Casimir bounds for Cu₅ as a cubane with a dangling site

All 5 sites are Cu²⁺ (s = 1/2). H = Σ J Sᵢ·Sⱼ over 7 bonds (model values, cm⁻¹):
J = 40 on 1–2, 1–3, 1–4, 2–3, 2–4, 3–4
J = −10 on 4–5
Bound E₀, the lowest of its 32 energies, by splitting H into solvable pieces.

Bounds are rounded outwards (lower ones down, upper ones up). Gaps, the slack and its shares come from the printed numbers.

If H is a sum of pieces, E₀ is at least the sum of their lowest eigenvalues. S(A) sums the spins on the sites A, so S(A)² = Σ s(s+1) + 2Σ Sᵢ·Sⱼ. Two such spins of sizes a and b, coupled to c (written a ⊗ b → c), have S(A)·S(B) = [c(c+1) − a(a+1) − b(b+1)]/2. Images are under the 6 symmetries generated by (2 3) and (1 2).

Minimizing each bond, E₀ ≥ −6×40×(1/2)×(1/2 + 1) − 10×(1/2)×(1/2) = −182.5. That would need S₁·S(2,3,4) = −3×0.75 = −2.25, below its minimum −1.25.

A star is a site with some of its neighbours. A linear program shares the couplings among stars:
  20 S₁·S(2,3,4) ≥ −20×(1/2)×(3/2 + 1) = −25; likewise S₂·S(1,3,4) and S₃·S(1,2,4)
  20 S₄·S(1,2,3) ≥ −20×(1/2)×(3/2 + 1) = −25
  −10 S₄·S₅ ≥ −10×(1/2)×(1/2) = −2.5
Pairs in several pieces get their full J: 2×20 = 40 on 1–2, 1–4 (and pairs equivalent by symmetry). So E₀ ≥ −3×25 − 25 − 2.5 = −102.5. No weights do better: ⟨Sᵢ·Sⱼ⟩ = −5/12 on 1–2, 1–3, 1–4, 2–3, 2–4, 3–4; 0.25 on 4–5 obeys all such inequalities at this energy. But it makes S(1,2,3,4)² = 3 + 2×(−6×5/12) = −2, below its minimum 0.

Adding triangles and tetrahedra:
  20 S(1,2,3,4)² ≥ 0
  −10 S₄·S₅ ≥ −10×(1/2)×(1/2) = −2.5
Subtract the squares' s(s+1) terms, 80×0.75 = 60. So E₀ ≥ −2.5 − 60 = −62.5. Bicliques such as S(1,2)·S(3,4) gain nothing.

Any state's mean energy bounds E₀ from above. A collinear state with 2, 3 down frustrates 1–4, 2–3 and gives −4×10 − 2.5 + 2×10 = −22.5. In a coupled state Sᵢ acts as gᵢS(A) (projection theorem), with g = 1 at first. Joining A to B adds the energy K times the product S(A)·S(B), where K = Σ J gᵢgⱼ over the bonds between them:
  Align S(1,4) to 1: g = 1/2, inner bonds 40×0.25 = 10.
  Align S(2,3) to 1: g = 1/2, inner bonds 40×0.25 = 10.
  S(1,4) with S(2,3), 1 ⊗ 1 → 0: product (0 − 2 − 2)/2 = −2, K = 4×40×(1/2)×(1/2) = 40, energy −80.
So E₀ ≤ 2×10 − 80 = −60, with S = 1/2 carried by S₅.

method | certified E₀ | relative gap to −60.4128
7 bonds | ≥ −182.500 | 202%
+ 23 stars | ≥ −102.500 | 70%
+ 5 triangles and tetrahedra | ≥ −62.500 | 3.5%
+ 3 bicliques | ≥ −62.500 | 3.5%
+ mixtures of S(A)², S(B)², S(A)·S(B) (<0.1 s) | ≥ −62.500 | 3.5%
SDP, ⟨O†O⟩ ≥ 0 for O linear in the spins (4 moments, <0.1 s) | ≥ −67.501 | 12%
SDP, O quadratic (8 moments, <0.1 s) | ≥ −60.4129 | <0.001%
collinear | ≤ −22.500 | 63%
coupled | ≤ −60.000 | 0.68%
diagonalization (blocks ≤ 5, <0.1 s) | −60.4129 to −60.4128 | 0

Uncertified ⟨Sᵢ·Sⱼ⟩, averaged over images, in one of the degenerate ground states (coupled state in brackets): −0.250 (−0.250) on 1–2, −0.247 (−0.250) on 1–4, 0.077 (0.000) on 4–5. The last split's slack, −60.4128 + 62.5 = 2.0872, divides among its pieces by how far their means in that state (from unrounded correlations) exceed their minima:
piece | mean | minimum | share with images
−10 S₄·S₅ | −0.77 | −2.5 | 83%
20 S(1,2,3,4)² | 0.36 | 0 | 17%

Diagonalization finds S = 1/2 for the ground state. It puts other total spins, led by 3/2, above −22.501, so at least 37.9118 cm⁻¹ higher.